Raising a lower bound with batches of operators: the π electrons of the benzenium ion

The benzenium ion (C₆H₇⁺, SMILES C1=C[CH+]C=CC1, with its heavy atoms numbered from the left). Bond lengths in Å: C1–C2, C4–C5 1.37; C2–C3, C3–C4 1.40. We keep 4 electrons in 5 delocalized RHF/6-31G orbitals, named by their main parts, and freeze the other 38. Filled in the mean field: 1 = p(C1) + p(C2) + p(C3) + p(C4) + p(C5), 2 = p(C1) + p(C2) − p(C4) − p(C5). Empty: 3 = p(C1) − p(C3) + p(C5), 4 = p(C1) − p(C2) + p(C4) − p(C5), 5 = p(C1) − p(C2) + p(C3) − p(C4) + p(C5).

Let a_p and b_p remove an up and a down electron from orbital p, and E_pq = a_p†a_q + b_p†b_q. Then H = Σ h_pq E_pq + ½ Σ (pq|rs) (E_pq E_rs − δ_qr E_ps) is defined by these rounded integrals, with h_pq = h_qp and (pq|rs) = (qp|rs) = (rs|pq). Any others are set to zero. That can drop small repulsion integrals, apart from their mean field, which we add to h. With that and the rounding, this H is only a model of the active space. Energies are in millihartree.
h11 = −1521, h22 = −1392, h33 = −1210, h44 = −1128, h55 = −1010, h13 = 48, h15 = 22, h24 = 58, h35 = 61
(11|11) = 344, (11|22) = 303, (11|33) = 316, (11|44) = 307, (11|55) = 340, (22|22) = 321, (22|33) = 293, (22|44) = 328, (22|55) = 316, (33|33) = 351, (33|44) = 306, (33|55) = 330, (44|44) = 348, (44|55) = 330, (55|55) = 356
(12|12) = 90, (13|13) = 70, (14|14) = 50, (15|15) = 52, (23|23) = 58, (24|24) = 80, (25|25) = 53, (34|34) = 56, (35|35) = 92, (45|45) = 117
(11|13) = −39, (11|15) = −8, (11|24) = −45, (11|35) = −52, (22|13) = 23, (22|15) = −21, (22|24) = −4, (22|35) = 16, (33|13) = −29, (33|15) = 39, (33|24) = 18, (33|35) = −24, (44|13) = 26, (44|15) = −19, (44|24) = 3, (44|35) = 25, (55|13) = −25, (55|15) = −7, (55|24) = −31, (55|35) = −36
(12|14) = −36, (12|23) = 55, (12|25) = −28, (12|34) = 40, (12|45) = 97, (13|15) = −21, (13|24) = 37, (13|35) = 75, (14|23) = 7, (14|25) = 50, (14|34) = 18, (14|45) = −32, (15|24) = 40, (15|35) = −8, (23|25) = 13, (23|34) = 52, (23|45) = 68, (24|35) = 59, (25|34) = 27, (25|45) = −23, (34|45) = 54

E₀ is the lowest energy of this finite-basis H for 4 electrons with total spin 0. ⟨H⟩ is linear in the moments γ_pq = ⟨E_pq⟩ and Γ(pq|rs) = ⟨E_pq E_rs⟩ − δ_qr γ_ps, the spin-free one- and two-electron reduced density matrices (RDMs). As H is real, we can take the state to be real, with γ_pq = γ_qp and Γ(pq|rs) = Γ(rs|pq) = Γ(qp|sr). Minimizing ⟨H⟩ over all values of the moments that meet a chosen set of necessary conditions is a semidefinite program, and gives a lower bound (the variational 2-RDM method, or bootstrap).

Our operators are the excitations E_pq, the triplet excitations M_pq = √6 b_p†a_q, the singlet pairs S_pq = b_q a_p + b_p a_q, the triplet pairs T_pq = √6 a_q a_p, the hole pairs S† and T†, and c_p = √2 a_p and c†. The square roots only clear fractions. Averaging a state over all directions of its spin leaves γ and Γ unchanged, so we always do so, for trial states too. Then γ and Γ determine the averages of our operators' products.

The N-representability conditions that we impose are:
- Sum rules, two for the number of electrons and one for the total spin: Σ γ_pp = 4, Σ_r Γ(pq|rr) = 3γ_pq and Σ_r Γ(pr|rq) = 0.
- Box bounds: 0 ≤ γ_pp ≤ 2, 0 ≤ Γ(pp|qq) ≤ 4, and any other γ is within ±1 and Γ within ±2.
- ⟨A†A⟩ ≥ 0 for each single operator A above.
- The square O†O has ⟨O†O⟩ ≥ 0 for every real combination O of the operators in a chosen basis, so that their moment matrix ⟨A†B⟩ is positive semidefinite. It has a block for each type of operator, and the constant 1 counts as type E. Complete blocks give the P (S, T), Q (S†, T†) and G (E, M) conditions.

This H is small enough to diagonalize, so we do that first. To make a trial state, we take the main kets of the exact lowest state, and optimize and round their amplitudes. This trial state, which we don't normalize, gives an upper bound. In its kets, pq creates the singlet pair a_p†b_q† + a_q†b_p†, and pp creates a_p†b_p†.
ψ = 100|11 22⟩ − 11|11 44⟩ − 10|11 33⟩ − 9|22 33⟩ + 6|12 45⟩ − 6|22 44⟩ − 4|11 55⟩ − 4|13 24⟩ − 4|22 55⟩ + 3|11 24⟩ − 3|11 35⟩ + 3|22 35⟩ + 2|33 44⟩ + |12 34⟩ + |15 22⟩ + |15 24⟩ − |23 45⟩
Its energy is U ≈ −4175.860, and its correlation energy, counted from its first ket, is 47. The orbitals hold 1.95, 1.93, 0.05, 0.05 and 0.02 electrons. By the gap we mean U minus the lower bound, and by a gain or loss a rise or fall of the lower bound. We also solve with complete blocks beforehand, and use that bound and E₀ to judge our progress and decide when to stop.

We start from 47 operators, and add 13 by a quick search that, after each solve, takes the candidate with the highest estimated gain per operator. That gives this basis:
Complete blocks: c, c†
Block E: 1, E11, E13, E15, E22, E24, E31, E33, E35, E42, E44, E55
Block M: M11, M13, M15, M22, M24, M31, M33, M35, M42, M44, M51, M55
Block S: all but S14 and S25
Block S†: S11†, S13†, S22†, S24†, S33†, S44†, S55†
Block T: T13, T15, T24, T35
Block T†: T13†, T24†
The bound is then −4251.5.

For a large molecule, one solve for each operator is too slow, so here we add batches of up to 4. A candidate is an operator or small group that would give its block a negative eigenvalue at the minimizer, and its square is that of the lowest eigenvector. In each round we shortlist up to 80 candidates, by cheap estimates that use ψ. Choices are made before rounding, and ties or very near ties are broken arbitrarily. Gains, losses and computed bounds follow from the rounded gaps, so a very small gain or loss shows as zero. Moments, matrix entries, weights and other diagnostics are each rounded from unrounded values, so they can disagree in the last digits, or show as zero when small. Numbers are computed in floating point unless they are called proved. Proved bounds are rounded outwards, and the windows between them come from the printed numbers, as do percentages. By the minimizer we mean the optimal moments, taken near their analytic centre if they aren't unique.

If a square averages to −v at the minimizer, forcing it up to zero should raise the bound by about kv²/2, where k is its stiffness. A new operator often gains more than that, since it allows other squares too. One extra solve gives the stiffness of every square: 1/k = gᵀ(∇²Φ)⁻¹g, where g is the gradient of that average with respect to the independent moments, and Φ = −μ Σ log det is the interior-point solver's barrier, summed over the blocks and scalar inequalities, at the central path's point with μ = gap/200.

Candidates can overlap, if they push the minimizer the same way. With C_ij = g_iᵀ(∇²Φ)⁻¹g_j, the overlap of two is C_ij/√(C_ii C_jj), and a batch's joint estimate is the maximum of w·v − wᵀCw/2 over weights w ≥ 0. We fill batches in several ways: by violation per operator, by estimate per operator, by whatever adds most to the joint estimate per operator, and by estimate within each of the two most promising blocks, if that gives a full batch that is new. To offset the factors √6, we divide the violations in blocks M, T and T† by 3 before comparing them. We then solve again for each batch and keep the best. The gains of single candidates and pairs are shown only for comparison, and the pairs are mostly those with the lowest and highest overlaps.

The dual solution is a certificate: it writes ⟨H⟩ as the bound plus nonnegative terms, such as weighted squares. A term's slack is its value in ψ, so the slacks add up to the gap and show where the bound, or ψ, falls short. In a tight certificate, an operator's square can therefore have a large weight only if the operator nearly annihilates ψ. A certificate's split into squares isn't unique, so squares that we quote in different places can come from different splits.

Round 1. The gap is 75.6.
Terms with most slack, taking at most one from each block: the square of E35 + 0.74 E13 + 0.45 E22 − 0.62 + … with weight 72 has 16; the square of S45 + 0.45 S23 + 0.41 S12 + 0.27 S34 with weight 85 has 13; the square of M44 + 0.9 M15 + 0.87 M22 − 0.44 M13 + … with weight 28 has 9.
The candidates in any of the batches:
add | lowest eigenvector of the enlarged matrix | eigenvalue −v | eigenvector's square in ψ | k | kv²/2 | gain
E21, E23, E43, E45 | 0.6 E45 + 0.6 E21 + 0.4 E23 + 0.4 E43 | −0.56 | 0.025 | 160 | 25 | 32.8
E53 | 0.6 E53 + 0.6 E24 + 0.3 E35 + 0.2 E22 + … | −0.16 | 0.047 | 270 | 3.5 | 6.2
M53 | 0.6 M53 + 0.5 M24 − 0.5 M15 − 0.3 M13 + … | −0.29 | 0.065 | 120 | 5.0 | 8.4
S14 | 0.6 S34 + 0.6 S14 + 0.5 S23 − 0.06 S12 + … | −0.10 | 0.036 | 290 | 1.5 | 3.7
S14, S25 | 0.7 S25 + 0.5 S34 + 0.5 S14 + 0.3 S23 + … | −0.37 | 0.004 | 300 | 21 | 33.2
S25 | 0.7 S25 + 0.6 S34 + 0.4 S23 − 0.06 S45 + … | −0.24 | 0.004 | 290 | 8.4 | 11.2
S15† | 0.6 S15† − 0.5 S11† − 0.5 S22† − 0.2 S13† + … | −0.27 | 0.033 | 200 | 7.3 | 9.4
T14, T23, T25, T34 | 0.6 T25 + 0.5 T14 + 0.4 T23 + 0.4 T34 | −0.91 | 0.002 | 56 | 23 | 26.7
Some pairs of them:
one | other | overlap | gain from both
E21, E23, E43, E45 | T14, T23, T25, T34 | 0.88 | 36.3
E53 | M53 | 0.50 | 11.8
E53 | T14, T23, T25, T34 | −0.08 | 33.2
M53 | S14 | −0.20 | 11.9
The batches:
filled by | candidates | sum of estimates | joint estimate | gain
most violated | S15†; S25; E53; S14 | 20.7 | 19 | 47.6
highest estimates | S14, S25; S15†; M53 | 33.3 | 33 | 45.6
best joint estimate | S14, S25; S15†; E53 | 31.8 | 34 | 47.6
block E only | E21, E23, E43, E45 | 25 | 24 | 32.8
block T only | T14, T23, T25, T34 | 23 | 24 | 26.7
We keep E53, S14, S25 and S15†. Since E53 takes an electron from the nearly empty orbital 3, it nearly annihilates ψ, and its square averages to only 0.050 there. The new certificate has E53 in the square of E24 − 0.9 E15 + 0.66 E53 + 0.64 E13 + …, with weight 42, and its cross terms with E53 supply 56 of the coefficient 118 of Γ(24|35) in ⟨H⟩.

Round 2. The gap is 27.99.
The candidates in any of the batches:
add | eigenvector | −v | in ψ | k | kv²/2 | gain
E21, E23, E43, E45 | 0.6 E21 + 0.5 E45 + 0.4 E23 + 0.4 E43 | −0.20 | 0.027 | 210 | 4.2 | 6.66
T14, T23, T25, T34 | 0.6 T25 + 0.5 T14 + 0.5 T23 + 0.4 T34 | −0.33 | 0.002 | 89 | 4.8 | 10.16
Some pairs of them:
one | other | overlap | gain from both
E21, E23, E43, E45 | T14, T23, T25, T34 | 0.89 | 10.51
The batches:
filled by | candidates | sum of estimates | joint estimate | gain
most violated | E21, E23, E43, E45 | 4.2 | 4.3 | 6.66
highest estimates | T14, T23, T25, T34 | 4.8 | 4.8 | 10.16
best joint estimate | T14, T23, T25, T34 | 4.8 | 4.8 | 10.16
We keep T14, T23, T25 and T34.

Round 3. The gap is 17.83.
The candidates in any of the batches:
add | eigenvector | −v | in ψ | k | kv²/2 | gain
E14, E23, E32, E41 | 0.7 E14 − 0.7 E23 − 0.2 E32 + 0.2 E41 | −0.12 | 0.059 | 190 | 1.4 | 2.23
M14, M23, M32, M41 | 0.7 M14 + 0.7 M23 − 0.2 M32 − 0.2 M41 | −0.20 | 0.083 | 86 | 1.7 | 2.32
Some pairs of them:
one | other | overlap | gain from both
E14, E23, E32, E41 | M14, M23, M32, M41 | 0.35 | 2.88
The batches:
filled by | candidates | sum of estimates | joint estimate | gain
most violated | E14, E23, E32, E41 | 1.4 | 1.3 | 2.23
highest estimates | M14, M23, M32, M41 | 1.7 | 1.7 | 2.32
best joint estimate | M14, M23, M32, M41 | 1.7 | 1.7 | 2.32
We keep M14, M23, M32 and M41. The new certificate has M41 in the square of M23 + 0.59 M14 − 0.2 M32 − 0.13 M41, with weight 16, and its cross terms with M41 supply 4.2 of the coefficient 14 of Γ(14|23) in ⟨H⟩.

Round 4. The gap is 15.51.
Slack in each block or other part of the certificate, leaving out any that rounds to zero: E 1.9, M 5.3, S 4.3, S† 2.2, T 1.8.
Terms with most slack: the square of M22 − 0.64 M11 + 0.55 M55 − 0.54 M13 + … with weight 23 has 2.9; the square of S45 − 0.29 S25 + 0.21 S12 − 0.19 S14 + … with weight 178 has 2.6.
The candidates in any of the batches:
add | eigenvector | −v | in ψ | k | kv²/2 | gain
M12 | 0.8 M23 − 0.4 M12 − 0.4 M14 − 0.09 M32 + … | −0.041 | 0.029 | 330 | 0.28 | 0.43
M12, M21, M54 | 0.7 M14 − 0.5 M23 + 0.4 M12 − 0.3 M54 + … | −0.077 | 0.019 | 310 | 0.92 | 1.75
M52 | 0.9 M14 + 0.5 M23 − 0.1 M32 − 0.07 M52 + … | −0.031 | 0.031 | 970 | 0.47 | 0.55
S12†, S14†, S45† | 0.9 S12† − 0.3 S14† + 0.2 S45† | −0.038 | 0.018 | 1500 | 1.1 | 1.55
S12†, S45† | S12† + 0.2 S45† | −0.030 | 0.017 | 1500 | 0.68 | 1.00
S35† | 0.7 S13† + 0.5 S24† + 0.3 S22† + 0.05 S35† + … | −0.0038 | 0.012 | 13000 | 0.09 | 0.19
T45 | 0.7 T45 − 0.4 T34 − 0.4 T25 − 0.4 T14 + … | −0.049 | 0.020 | 230 | 0.28 | 0.45
Some pairs of them:
one | other | overlap | gain from both
M12 | S12†, S14†, S45† | 0.74 | 1.67
M12 | T45 | −0.39 | 1.34
M12, M21, M54 | M52 | 0.01 | 2.29
M12, M21, M54 | S12†, S14†, S45† | 0.62 | 2.22
The batches:
filled by | candidates | sum of estimates | joint estimate | gain
most violated | T45; S12†, S45†; M12 | 1.24 | 1.6 | 1.72
highest estimates | M52; S12†, S14†, S45† | 1.57 | 1.3 | 1.91
best joint estimate | M52; M12; T45; S35† | 1.12 | 1.5 | 1.82
block M only | M52; M12, M21, M54 | 1.39 | 1.4 | 2.29
block S† only | S12†, S14†, S45†; S35† | 1.19 | 1.3 | 1.86
We keep M12, M21, M52 and M54. The new certificate has M52 in the square of M14 + 0.24 M23 − 0.23 M54 − 0.06 M52 + …, with weight 27.

Round 5. The gap is 13.22.
The candidates in any of the batches:
add | eigenvector | −v | in ψ | k | kv²/2 | gain
M25 | 0.7 M14 + 0.6 M25 + 0.2 M21 + 0.2 M23 + … | −0.020 | 0.017 | 370 | 0.07 | 0.22
M34, M43, M45 | 0.6 M45 − 0.4 M14 − 0.4 M43 − 0.3 M34 + … | −0.051 | 0.020 | 410 | 0.53 | 1.10
S12†, S14†, S23†, S45† | 0.9 S12† + 0.3 S23† − 0.3 S14† + 0.1 S45† | −0.027 | 0.017 | 3400 | 1.2 | 1.25
S12†, S23†, S45† | 0.9 S12† + 0.3 S23† + 0.2 S45† | −0.020 | 0.018 | 3100 | 0.62 | 0.66
T45 | 0.7 T45 − 0.4 T25 + 0.4 T23 − 0.4 T34 + … | −0.065 | 0.022 | 230 | 0.49 | 0.58
Some pairs of them:
one | other | overlap | gain from both
M25 | T45 | 0.06 | 0.81
M34, M43, M45 | S12†, S14†, S23†, S45† | −0.18 | 2.60
M34, M43, M45 | T45 | 0.15 | 1.63
S12†, S14†, S23†, S45† | T45 | −0.17 | 1.86
The batches:
filled by | candidates | sum of estimates | joint estimate | gain
most violated | T45; S12†, S23†, S45† | 1.11 | 1.2 | 1.14
highest estimates | T45; S12†, S23†, S45† | 1.11 | 1.2 | 1.14
best joint estimate | T45; S12†, S23†, S45† | 1.11 | 1.2 | 1.14
block S† only | S12†, S14†, S23†, S45† | 1.2 | 1.2 | 1.25
block M only | M34, M43, M45; M25 | 0.60 | 0.67 | 1.51
We keep M25, M34, M43 and M45. Since M34 takes an electron from the nearly empty orbital 4, it nearly annihilates ψ, and its square averages to only 0.14 there. The new certificate has M34 in the square of M23 − 0.82 M14 + 0.65 M45 − 0.41 M34 + …, with weight 15, and its cross terms with M34 supply 36 of the coefficient 104 of Γ(23|43) in ⟨H⟩.

Round 6. The gap is 11.71.
The candidates in any of the batches:
add | eigenvector | −v | in ψ | k | kv²/2 | gain
E14, E25, E41, E52 | 0.7 E14 + 0.7 E25 + 0.2 E41 + 0.1 E52 | −0.052 | 0.020 | 330 | 0.45 | 0.62
S12†, S23†, S45† | 0.9 S12† + 0.3 S23† + 0.2 S45† | −0.025 | 0.018 | 2900 | 0.91 | 0.84
S35† | 0.7 S22† + 0.6 S11† − 0.3 S15† − 0.014 S35† + … | −0.00029 | 0.013 | 34000 | <0.01 | 0.01
T45 | 0.8 T45 − 0.4 T25 + 0.3 T23 − 0.3 T34 + … | −0.043 | 0.019 | 240 | 0.22 | 0.32
Some pairs of them:
one | other | overlap | gain from both
E14, E25, E41, E52 | S12†, S23†, S45† | 0.23 | 1.18
E14, E25, E41, E52 | T45 | −0.19 | 1.24
S12†, S23†, S45† | S35† | −0.08 | 0.89
S12†, S23†, S45† | T45 | −0.05 | 1.07
The batches:
filled by | candidates | sum of estimates | joint estimate | gain
most violated | T45; S12†, S23†, S45† | 1.13 | 1.2 | 1.07
highest estimates | S12†, S23†, S45†; T45 | 1.13 | 1.2 | 1.07
best joint estimate | S12†, S23†, S45†; T45 | 1.13 | 1.2 | 1.07
block S† only | S12†, S23†, S45†; S35† | 0.91 | 0.92 | 0.89
block E only | E14, E25, E41, E52 | 0.45 | 0.44 | 0.62
We keep S12†, S23†, S45† and T45. To see why S12† and S45† go together, note that S12†|12 45⟩ = −2 S45†|11 22⟩ and S12†|15 24⟩ = S45†|11 22⟩. In ψ, |12 45⟩, |15 24⟩ and |11 22⟩ have amplitudes 6, 1 and 100, so they cancel in S12† + 0.11 S45†. Its square averages to 0.0087 in ψ, against 0.031 for S12† alone. The new certificate has S45† in the square of S12† + 0.32 S23† + 0.14 S45†, with weight 53, and its cross terms with S45† supply 15 of the coefficient 100 of Γ(14|25) in ⟨H⟩.

Round 7. The gap is 10.64.
Slack by part: E 1.9, M 3.6, S 2.3, S† 1.5, T 1.3.
The candidates in any of the batches:
add | eigenvector | −v | in ψ | k | kv²/2 | gain
E14, E25, E41, E52 | 0.8 E14 + 0.6 E25 + 0.2 E41 + 0.1 E52 | −0.045 | 0.019 | 390 | 0.39 | 0.60
E51 | 0.6 E13 + 0.4 E24 − 0.4 E15 − 0.04 E51 + … | −0.0023 | 0.010 | 35000 | 0.09 | 0.22
S14† | 0.8 S12† − 0.5 S14† + 0.3 S23† + 0.1 S45† | −0.018 | 0.016 | 3300 | 0.53 | 0.85
S25† | 0.9 S12† + 0.3 S23† + 0.1 S45† − 0.03 S25† | −0.000064 | 0.015 | 45000 | <0.01 | 0.00
S34† | 0.9 S12† + 0.3 S23† + 0.1 S45† + 0.07 S34† | −0.010 | 0.0071 | 5500 | 0.28 | 0.44
S35† | 0.7 S11† + 0.5 S22† − 0.3 S24† − 0.04 S35† + … | −0.0022 | 0.011 | 9200 | 0.02 | 0.06
T12 | 0.6 T23 + 0.5 T34 + 0.5 T45 + 0.06 T12 + … | −0.014 | 0.019 | 1300 | 0.13 | 0.26
Some pairs of them:
one | other | overlap | gain from both
E14, E25, E41, E52 | E51 | 0.38 | 0.62
E14, E25, E41, E52 | T12 | 0.34 | 0.75
E51 | S14† | −0.24 | 1.15
S14† | T12 | 0.41 | 0.89
The batches:
filled by | candidates | sum of estimates | joint estimate | gain
most violated | S14†; S34†; T12; E51 | 1.03 | 0.91 | 1.93
highest estimates | S14†; S34†; T12; E51 | 1.03 | 0.91 | 1.93
best joint estimate | S14†; E51; S34†; S35† | 0.92 | 0.91 | 1.91
block S† only | S14†; S34†; S35†; S25† | 0.83 | 0.72 | 1.60
block E only | E14, E25, E41, E52 | 0.39 | 0.39 | 0.60
We keep E51, S14†, S34† and T12.

With 28 operators added, the bound is −4184.57 and the gap is 8.71. We stop here, because we find too few candidates to choose between batches.

To judge what completing one block would gain, we can add up kv²/2 over the negative eigenvectors that it would have at the last minimizer:
block | lowest eigenvalue | Σ kv²/2 | gain
E | −0.10 | 1.1 | 3.56
M | −0.00084 | <0.01 | 0.02
S† | −0.00055 | 0.01 | 0.03
T† | 0.040 | 0 | 0.00
Completing every block, which gives all of P, Q and G, would leave a gap of 5.07. Adding the T1 and T2 conditions as well, ⟨O†O + OO†⟩ ≥ 0 for every cubic O, would leave 0.688.

The sum-of-squares certificate for the conditions that we chose, rounded to rational numbers and verified in exact arithmetic, proves E₀ ≥ −4184.57. These are some of its main squares:
weight | operator | slack
178 | S45 + 0.24 S34 + 0.16 S12 + 0.16 S23 + … | 0.5
76 | S12† − 0.39 S14† + 0.38 S23† + 0.14 S45† + … | 0.8
75 | E13 + 0.67 E24 + 0.65 E35 − 0.63 + … | 1.3
64 | S55 + 0.54 S44 + 0.26 S33 − 0.24 S24 + … | 0.2
37 | M22 + 0.85 M44 + 0.68 M55 + 0.57 M15 + … | 1.0
25 | S22† + 0.99 S11† − 0.36 S15† + 0.3 S13† + … | 0.7
Note that S45|12 45⟩ = −2 S12|11 22⟩ and S45|15 24⟩ = S12|11 22⟩. In ψ, |12 45⟩, |15 24⟩ and |11 22⟩ have amplitudes 6, 1 and 100, so they cancel in S45 + 0.11 S12. Its square averages to 0.0011 in ψ, against 0.023 for S45 alone.

With the trial state, we have proved −4184.57 ≤ E₀ ≤ −4175.85, a window of 8.72, or 19% of ψ's correlation energy. Our earlier diagonalization gave E₀ ≈ −4176.53, so the lower bound is off by 8.04 and the upper by 0.68.